A rank-one comparison for the transverse-field Ising model on a graph of six sites and seven bonds

Each site has a spin ½ with Pauli matrices X, Y, Z, and a string is a product of these. Enclose the lowest eigenvalue E₀ of
  (a) H = 2Z₁Z₂ + Z₁Z₃ + 2Z₂Z₄ + Z₃Z₄ + 2Z₃Z₅ + Z₄Z₅ + Z₄Z₆ − 4X₁ − 5X₂ − 5X₃ − 5X₄ − 4X₅ − 5X₆
  (b) H = Z₁Z₂ + Z₁Z₃ + 2Z₂Z₄ + 2Z₃Z₄ + Z₃Z₅ + 2Z₄Z₅ + Z₄Z₆ − 4X₁ − 3X₂ − 4X₃ − 3X₄ − 4X₅ − 3X₆
  (c) H = Z₁Z₂ + Z₁Z₃ + 2Z₂Z₄ + Z₃Z₄ + 2Z₃Z₅ + Z₄Z₅ + 2Z₄Z₆ − 5X₁ − 5X₂ − 5X₃ − 5X₄ − 5X₅ − 4X₆

Bounds, including intermediate ones, are rounded outwards (lower ones down, upper ones up). Percentages come from the rounded numbers as printed.

(a) Write H = T + V, with T the field. Flipping all spins changes neither. In the Z basis and in binary order from all up, with the first spin kept up, V = 10, 8, 4, 2, 0, 2, −2, 0, 2, 0, 4, 2, −4, −2, 2, 4, 2, 0, −4, −6, 0, 2, −2, 0, −6, −8, −4, −6, −4, −2, 2, 4. Adding the two minima gives E₀ ≥ −28 − 8 = −36.

By Perron–Frobenius the ground state is even under that flip, and an even excitation of T's ground state φ reverses at least two X's. In the even sector, T's lowest level is −28 and its next is Δ = 2(4 + 4) = 16 higher, so there T ≥ −12 − 16|φ⟩⟨φ|. With D = V + 17, this gives H + 29 ≥ D − Δ|φ⟩⟨φ|. As D is positive, the right side is nonnegative just when ⟨φ|D⁻¹|φ⟩ ≤ 1/Δ, and φ weights all configurations equally. Counting equal values of V together, 32⟨φ|D⁻¹|φ⟩ is
  1/9 + 3/11 + 4/13 + 4/15 + 6/17 + 8/19 + 4/21 + 1/25 + 1/27 ≤ 1.9998 ≤ 32/16,
which proves E₀ ≥ −29.

For an upper bound, take these blocks side by side (unnormalized, with Z = 1 on ↑):
  4|↑↑↑⟩ + 5|↑↑↓⟩ + 6|↑↓↑⟩ + 5|↑↓↓⟩ + 5|↓↑↑⟩ + 6|↓↑↓⟩ + 5|↓↓↑⟩ + 4|↓↓↓⟩ on sites 1, 2 and 4, with ⟨X₁⟩ = ⟨X₄⟩ = 50/51, ⟨Z₁⟩ = ⟨Z₄⟩ = 0, ⟨X₂⟩ = 49/51, ⟨Z₁Z₂⟩ = ⟨Z₂Z₄⟩ = −10/51
  4|↑↑⟩ + 5|↑↓⟩ + 5|↓↑⟩ + 4|↓↓⟩ on sites 3 and 5, with ⟨X₃⟩ = ⟨X₅⟩ = 40/41, ⟨Z₃⟩ = ⟨Z₅⟩ = 0, ⟨Z₃Z₅⟩ = −9/41
  |↑⟩ + |↓⟩ on site 6, with ⟨X₆⟩ = 1, ⟨Z₆⟩ = 0
A term's mean is the product of its parts' means in the blocks. This gives ⟨H⟩ = 2·(−10/51) + 2·(−10/51) + 2·(−9/41) − 4·(50/51) − 5·(49/51) − 5·(40/41) − 5·(50/51) − 4·(40/41) − 5 ≤ −28.6312.

Hence −29 ≤ E₀ ≤ −28.6312, a gap of 58% of the trial energy's depth below the lowest level of the field alone (at −28). Numerically (uncertified) E₀ ≈ −28.8345, so the upper bound has 55% of the slack.

(b) Now V = 10, 8, 4, 2, −4, −2, −2, 0, 2, 0, 0, −2, −4, −2, 2, 4, 4, 2, −2, −4, −2, 0, 0, 2, −4, −6, −6, −8, −2, 0, 4, 6. Adding the two minima gives E₀ ≥ −21 − 8 = −29.

In the even sector, T's lowest level is −21 and its next is Δ = 2(3 + 3) = 12 higher, so there T ≥ −9 − 12|φ⟩⟨φ|. With D = V + 13.29, this gives H + 22.29 ≥ D − Δ|φ⟩⟨φ|. Then 32⟨φ|D⁻¹|φ⟩ is
  1/5.29 + 2/7.29 + 4/9.29 + 7/11.29 + 6/13.29 + 5/15.29 + 4/17.29 + 1/19.29 + 1/21.29 + 1/23.29 ≤ 2.6656 ≤ 32/12,
which proves E₀ ≥ −22.29.

For an upper bound, start from the state with X₁ = X₂ = X₃ = X₄ = X₅ = X₆ = 1. With c = cos θ and s = sin θ, U = exp(iθG/2) has U†PU = cP + i·sPG if P anticommutes with G. Apply U in turn for
  G = Z₂Y₄, c₁ = 24/25, s₁ = −7/25
  G = Z₄Y₅, c₂ = 24/25, s₂ = −7/25
  G = Y₃Z₄, c₃ = 24/25, s₃ = −7/25
Only products of the fixed strings have nonzero means in the starting state, so ⟨Z₁Z₂⟩ = ⟨Z₁Z₃⟩ = ⟨Z₄Z₆⟩ = 0, ⟨Z₂Z₄⟩ = s₁ = −7/25, ⟨Z₃Z₄⟩ = s₃ = −7/25, ⟨Z₃Z₅⟩ = s₂s₃ = 49/625, ⟨Z₄Z₅⟩ = s₂ = −7/25, ⟨X₁⟩ = ⟨X₆⟩ = 1, ⟨X₂⟩ = c₁ = 24/25, ⟨X₃⟩ = c₃ = 24/25, ⟨X₄⟩ = c₁c₂c₃ = 13824/15625, ⟨X₅⟩ = c₂ = 24/25. This gives ⟨H⟩ = 2·(−7/25) + 2·(−7/25) + 49/625 + 2·(−7/25) − 4 − 3·(24/25) − 4·(24/25) − 3·(13824/15625) − 4·(24/25) − 3 ≤ −21.8158.

Hence −22.29 ≤ E₀ ≤ −21.8158, a gap of 58% of the trial energy's depth below the lowest level of the field alone (at −21). Numerically E₀ ≈ −22.1262, so the upper bound has 65% of the slack.

(c) Now V = 10, 6, 4, 0, −2, 2, −4, 0, 2, −2, 4, 0, −6, −2, 0, 4, 4, 0, −2, −6, 0, 4, −2, 2, −4, −8, −2, −6, −4, 0, 2, 6. Adding the two minima gives E₀ ≥ −29 − 8 = −37.

In the even sector, T's lowest level is −29 and its next is Δ = 2(4 + 5) = 18 higher, so there T ≥ −11 − 18|φ⟩⟨φ|. With D = V + 18.89, this gives H + 29.89 ≥ D − Δ|φ⟩⟨φ|. Then 32⟨φ|D⁻¹|φ⟩ is
  1/10.89 + 3/12.89 + 3/14.89 + 6/16.89 + 7/18.89 + 4/20.89 + 5/22.89 + 2/24.89 + 1/28.89 ≤ 1.7768 ≤ 32/18,
which proves E₀ ≥ −29.89.

For an upper bound, take these blocks side by side:
  5|↑↑↑⟩ + 6|↑↑↓⟩ + 7|↑↓↑⟩ + 6|↑↓↓⟩ + 6|↓↑↑⟩ + 7|↓↑↓⟩ + 6|↓↓↑⟩ + 5|↓↓↓⟩ on sites 1, 3 and 5, with ⟨X₁⟩ = ⟨X₅⟩ = 72/73, ⟨Z₁⟩ = ⟨Z₃⟩ = ⟨Z₅⟩ = 0, ⟨X₃⟩ = 71/73, ⟨Z₁Z₃⟩ = ⟨Z₃Z₅⟩ = −12/73
  4|↑↑↑⟩ + 5|↑↑↓⟩ + 6|↑↓↑⟩ + 5|↑↓↓⟩ + 5|↓↑↑⟩ + 6|↓↑↓⟩ + 5|↓↓↑⟩ + 4|↓↓↓⟩ on sites 2, 4 and 6, with ⟨X₂⟩ = ⟨X₆⟩ = 50/51, ⟨Z₂⟩ = ⟨Z₄⟩ = 0, ⟨X₄⟩ = 49/51, ⟨Z₂Z₄⟩ = ⟨Z₄Z₆⟩ = −10/51
This gives ⟨H⟩ = −12/73 + 2·(−10/51) + 2·(−12/73) + 2·(−10/51) − 5·(72/73) − 5·(50/51) − 5·(71/73) − 5·(49/51) − 5·(72/73) − 4·(50/51) ≤ −29.6309.

Hence −29.89 ≤ E₀ ≤ −29.6309, a gap of 41% of the trial energy's depth below the lowest level of the field alone (at −29). Numerically E₀ ≈ −29.8016, so the upper bound has 66% of the slack.